A donor with 25 nuclei, in a field

An electron spin 1/2 has H = 40 Sᶻ + Σ A S·I (model values, MHz) with 1 × ³¹P (I = 1/2, A = 10) and 24 × ²⁹Si (I = 1/2, A = 3). Bound the lowest energy E at M = Sᶻ + Σ Iᶻ = −9, 0 and 4.

Bounds are rounded outwards (lower ones down, upper ones up), and the pieces' minima and the coefficients in Hψ/ψ are rounded down. Gains and percentages come from the printed bounds.

A star of bonds has no sign problem, so by Perron–Frobenius each group's total spin K is maximal in the lowest state, K = (1/2, 12). Give each a piece A S·K + βSᶻ − μm, with m = Sᶻ + Kᶻ. These sum to H − μM if Σβ = 40 + μ, and then E ≥ μM + the sum of their minima. Their lower Breit–Rabi levels are −A/4 − μm − ½√(A²(K+½)² + 2Aβm + β²), or AK/2 ± β/2 − μm in the stretched states m = ±(K+½). With μ = 0, β = (30, 10) gives E ≥ −18.312 − 24.183 = −42.495 at every M.

Barta's bound is E ≥ min Hψ/ψ for any ψ > 0, with the off-diagonal elements made negative. View a group as 2K qubits with n up, and take ψ = Π zⁿ. To the diagonal energy, flip-flops add −Σ|A|z(2K − n)/2 with the electron up, and −Σ|A|n/(2z) with it down.

M = −9. The basis state Sᶻ = −1/2, Kᶻ = (1/2, −9) gives E ≤ −(40 + 10×1/2 − 3×9)/2 = −9. With μ = −2 the minima are:
  A = 10, β = 3, at m = 0: −2.5 − ½√(10² + 3²) ≥ −7.721
  A = 3, β = 35, at m = −19/2: −0.75 − 19 − ½√(37.5² − 1995 + 35²) ≥ −32.362
So E ≥ −7.721 − 32.362 + 18 = −22.083. With z = (1.46, 0.55), Hψ/ψ is at least:
  electron up, Σn = 3: −27.6 + 12.3n₁ + 2.325n₂, least at (0, 3): −20.625
  electron down, Σn = 4: 0.5 − 8.425n₁ − 4.228n₂, least at (1, 3): −20.609
So E ≥ −20.625 by Barta. Diagonalizing 4 states certifies [−18.1975, −18.1974], with ⟨Kᶻ⟩ ≈ (0.05, −8.86).

M = 0. The basis state Sᶻ = −1/2, Kᶻ = (1/2, 0) gives E ≤ −(40 + 10×1/2)/2 = −22.5. With μ = −1 the minima are:
  A = 10, β = 8, at m = 0: −2.5 − ½√(10² + 8²) ≥ −8.904
  A = 3, β = 31, at m = −3/2: −0.75 − 1.5 − ½√(37.5² − 279 + 31²) ≥ −25.099
So E ≥ −8.904 − 25.099 = −34.003. With z = (2.19, 2.19), Hψ/ψ is at least:
  electron up, Σn = 12: −90.29 + 15.95n₁ + 4.785n₂, least at (0, 12): −32.87
  electron down, Σn = 13: 0.5 − 7.284n₁ − 2.185n₂, least at (1, 12): −33.004
So E ≥ −33.004 by Barta. Diagonalizing 4 states certifies [−30.6735, −30.6734], with ⟨Kᶻ⟩ ≈ (0.31, 0.05).

M = 4. The basis state Sᶻ = −1/2, Kᶻ = (1/2, 4) gives E ≤ −(40 + 10×1/2 + 3×4)/2 = −28.5. With μ = −0.8 the minima are:
  A = 10, β = 11, at m = 0: −2.5 − ½√(10² + 11²) ≥ −9.934
  A = 3, β = 28.2, at m = 7/2: −0.75 + 2.8 − ½√(37.5² + 592.2 + 28.2²) ≥ −24.378
So E ≥ −9.934 − 24.378 − 3.2 = −37.512. With z = (2.73, 3.86), Hψ/ψ is at least:
  electron up, Σn = 16: −153.11 + 18.65n₁ + 7.29n₂, least at (0, 16): −36.47
  electron down, Σn = 17: 0.5 − 6.832n₁ − 1.889n₂, least at (1, 16): −36.556
So E ≥ −36.556 by Barta. Diagonalizing 4 states certifies [−34.6913, −34.6912], with ⟨Kᶻ⟩ ≈ (0.38, 4.02).

Each bound's distance from the upper end of E's enclosure, relative to that end's gain below the basis state. The last two bounds optimize a log ψ that is quadratic in the n's:
M | gain | pieces | Barta | quadratic, lower | quadratic, upper
−9 | 9.1974 | 42% | 26% | −18.1975 (<0.01%) | −18.1974 (<0.01%)
0 | 8.1734 | 41% | 29% | −30.6735 (<0.01%) | −30.6734 (<0.01%)
4 | 6.1912 | 46% | 30% | −34.6913 (<0.01%) | −34.6912 (<0.01%)